Casimir bounds for Fe₇ as a sulfide-bridged trigonal prism with one end capped

Site 1 is Fe³⁺ (s = 5/2); sites 2…7 are Fe²⁺ (s = 2). H = Σ J Sᵢ·Sⱼ over 12 bonds (model values, cm⁻¹):
J = 150 on 2–3, 2–4, 3–4, 5–6, 5–7, 6–7
J = 100 on 1–2, 1–3, 1–4
J = 50 on 2–5, 3–6, 4–7
Bound E₀, the lowest of its 93,750 energies, by splitting H into solvable pieces.

Bounds are rounded outwards (lower ones down, upper ones up). Gaps, the slack and its shares come from the printed numbers.

If H is a sum of pieces, E₀ is at least the sum of their lowest eigenvalues. S(A) sums the spins on the sites A, so S(A)² = Σ s(s+1) + 2Σ Sᵢ·Sⱼ. Two such spins of sizes a and b, coupled to c (written a ⊗ b → c), have S(A)·S(B) = [c(c+1) − a(a+1) − b(b+1)]/2. Images are under the 6 symmetries generated by (3 4)(6 7) and (2 3)(5 6).

Minimizing each bond, E₀ ≥ −3×100×2×(5/2 + 1) − 6×150×2×(2 + 1) − 3×50×2×(2 + 1) = −8400. That would need S₂·S(1,3,4,5) = −7 − 3×6 = −25, below its minimum −19.

A star is a site with some of its neighbours. A linear program shares the couplings among stars:
  25 S₁·S(2,3,4) ≥ −25×(5/2)×(6 + 1) = −437.5
  75 S₂·S(1,3,4) ≥ −75×2×(13/2 + 1) = −1125; likewise S₃·S(1,2,4) and S₄·S(1,2,3)
  50 S₅·S(2,6,7) ≥ −50×2×(6 + 1) = −700; likewise S₆·S(3,5,7) and S₇·S(4,5,6)
  25 S₅·S(6,7) ≥ −25×2×(4 + 1) = −250; likewise S₆·S(5,7) and S₇·S(5,6)
Pairs in several pieces get their full J: 75 + 25 = 100 on 1–2; 2×75 = 150 on 2–3; 2×50 + 2×25 = 150 on 5–6 (and pairs equivalent by symmetry). So E₀ ≥ −437.5 − 3×1125 − 3×700 − 3×250 = −6662.5. No weights do better: ⟨Sᵢ·Sⱼ⟩ = −35/6 on 1–2, 1–3, 1–4; −55/12 on 2–3, 2–4, 3–4; −4 on 2–5, 3–6, 4–7; −5 on 5–6, 5–7, 6–7 obeys all such inequalities at this energy. But it makes S(1,2,3,4)² = 26.75 + 2×(−3×35/6 − 3×55/12) = −35.75, below its minimum 0.75.

Adding triangles and tetrahedra:
  50 S(1,2,3,4)² ≥ 50×(1/2)×(3/2) = 37.5
  25 S(2,3,4)² ≥ 0
  75 S(5,6,7)² ≥ 0
  50 S₂·S₅ ≥ −50×2×(2 + 1) = −300; likewise S₃·S₆ and S₄·S₇
Pairs in several pieces get their full J: 100 + 50 = 150 on 2–3 (and pairs equivalent by symmetry). Subtract the squares' s(s+1) terms, 50×8.75 + 450×6 = 3137.5. So E₀ ≥ 37.5 − 3×300 − 3137.5 = −4000. Bicliques such as S(1,2)·S(3,4) gain nothing.

S(A)², S(B)² and S(A)·S(B) commute, so mixed pieces are solvable too, bonded or not:
  27 S₂·S(1,3,4,5) + 6 S(1,3,4,5)² is least at 2 ⊗ 9/2 → 5/2: 27×(−11) + 6×24.75 = −148.5 [3 images]
  49 S₁·S(2,3,4) + 42 S(2,3,4)² is least at 5/2 ⊗ 2 → 1/2: 49×(−7) + 42×6 = −91
  −12 S₁·S(5,6,7) + 39.5 S(5,6,7)² is least at 5/2 ⊗ 0 → 5/2: −12×0 + 39.5×0 = 0
  23 S₅·S(2,6,7) + 5 S(2,6,7)² is least at 2 ⊗ 4 → 2: 23×(−10) + 5×20 = −130 [3 images]
  −22 S₂·S(6,7) + 7.5 S(6,7)² is least at 2 ⊗ 2 → 4: −22×4 + 7.5×6 = −43 [3 images]
Pairs in several pieces get their full J: 49 + 27 + 2×12 = 100 on 1–2; 12 − 12 = 0 on 1–5; 84 + 2×27 + 12 = 150 on 2–3; 27 + 23 = 50 on 2–5; 12 + 10 − 22 = 0 on 2–6; 79 + 2×23 + 15 + 10 = 150 on 5–6 (and pairs equivalent by symmetry). Subtract the squares' s(s+1) terms, 388.5×6 + 18×8.75 = 2488.5. So E₀ ≥ −3×148.5 − 91 − 3×130 − 3×43 − 2488.5 = −3544.

Any state's mean energy bounds E₀ from above. A collinear state with 3, 4, 5 down frustrates 1–2, 3–4, 6–7 and gives −4×600 − 2×500 − 3×200 + 500 + 2×600 = −2300. In a coupled state Sᵢ acts as gᵢS(A) (projection theorem), with g = 1 at first. Joining A to B adds the energy K times the product S(A)·S(B), where K = Σ J gᵢgⱼ over the bonds between them:
  Align S(3,4) to 4: g = 1/2, inner bonds 150×4 = 600.
  S₆ with S₇, 2 ⊗ 2 → 2: product (6 − 6 − 6)/2 = −3, K = 150, energy −450; g scales by 1/2 and 1/2.
  S₂ with S(6,7), 2 ⊗ 2 → 4: product (20 − 6 − 6)/2 = 4, K = 0, energy 0; g scales by 1/2 and 1/2.
  S(2,6,7) with S₅, 4 ⊗ 2 → 2: product (6 − 20 − 6)/2 = −10, K = 50×(1/2) + 2×150×(1/4) = 100, energy −1000; g scales by (20 − 10)/6 = 5/3 and −2/3.
  S(2,5,6,7) with S(3,4), 2 ⊗ 4 → 2: product (6 − 6 − 20)/2 = −10, K = 2×150×(1/2)×(5/6) + 2×50×(5/12)×(1/2) = 875/6, energy −4375/3; g scales by (6 − 10)/6 = −2/3 and 5/3.
  S₁ with S(2…7), 5/2 ⊗ 2 → 1/2: product (0.75 − 8.75 − 6)/2 = −7, K = 100×(−5/9) + 2×100×(5/6) = 1000/9, energy −7000/9.
So E₀ ≤ 600 − 450 − 1000 − 4375/3 − 7000/9 = −27775/9, with S = 1/2.

method | certified E₀ | relative gap to −3313.3
12 bonds | ≥ −8400.0 | 154%
+ 49 stars | ≥ −6662.5 | 101%
+ 6 triangles and tetrahedra | ≥ −4000.0 | 21%
+ 6 bicliques | ≥ −4000.0 | 21%
11 pieces as above | ≥ −3544.0 | 7.0%
best mixed pieces found (<0.1 s) | ≥ −3543.6 | 7.0%
SDP, ⟨O†O⟩ ≥ 0 for O linear in the spins (6 moments, <0.1 s) | ≥ −3864.8 | 17%
SDP, O quadratic (56 moments, <0.1 s) | ≥ −3414.3 | 3.0%
collinear | ≤ −2300.0 | 31%
coupled | ≤ −3086.1 | 6.9%
matrix-product state (80 multiplets kept, S = 3/2, 1 s) | ≤ −3313.3 | 0

Uncertified ⟨Sᵢ·Sⱼ⟩, averaged over images, in the matrix-product state (coupled state in brackets): −1.56 (−2.59) on 1–2, −2.28 (−1.44) on 2–3, −4.04 (−3.06) on 2–5, −2.70 (−2.67) on 5–6. The last split's slack, −3313.3 + 3544 = 230.7, divides among its pieces by how far their means in that state (from unrounded correlations) exceed their minima:
piece | mean | minimum | share with images
−12 S₁·S(5,6,7) + 39.5 S(5,6,7)² | 60 | 0 | 26%
−22 S₂·S(6,7) + 7.5 S(6,7)² | −25.5 | −43 | 23%
27 S₂·S(1,3,4,5) + 6 S(1,3,4,5)² | −133.6 | −148.5 | 19%
49 S₁·S(2,3,4) + 42 S(2,3,4)² | −48 | −91 | 19%
23 S₅·S(2,6,7) + 5 S(2,6,7)² | −119.8 | −130 | 13%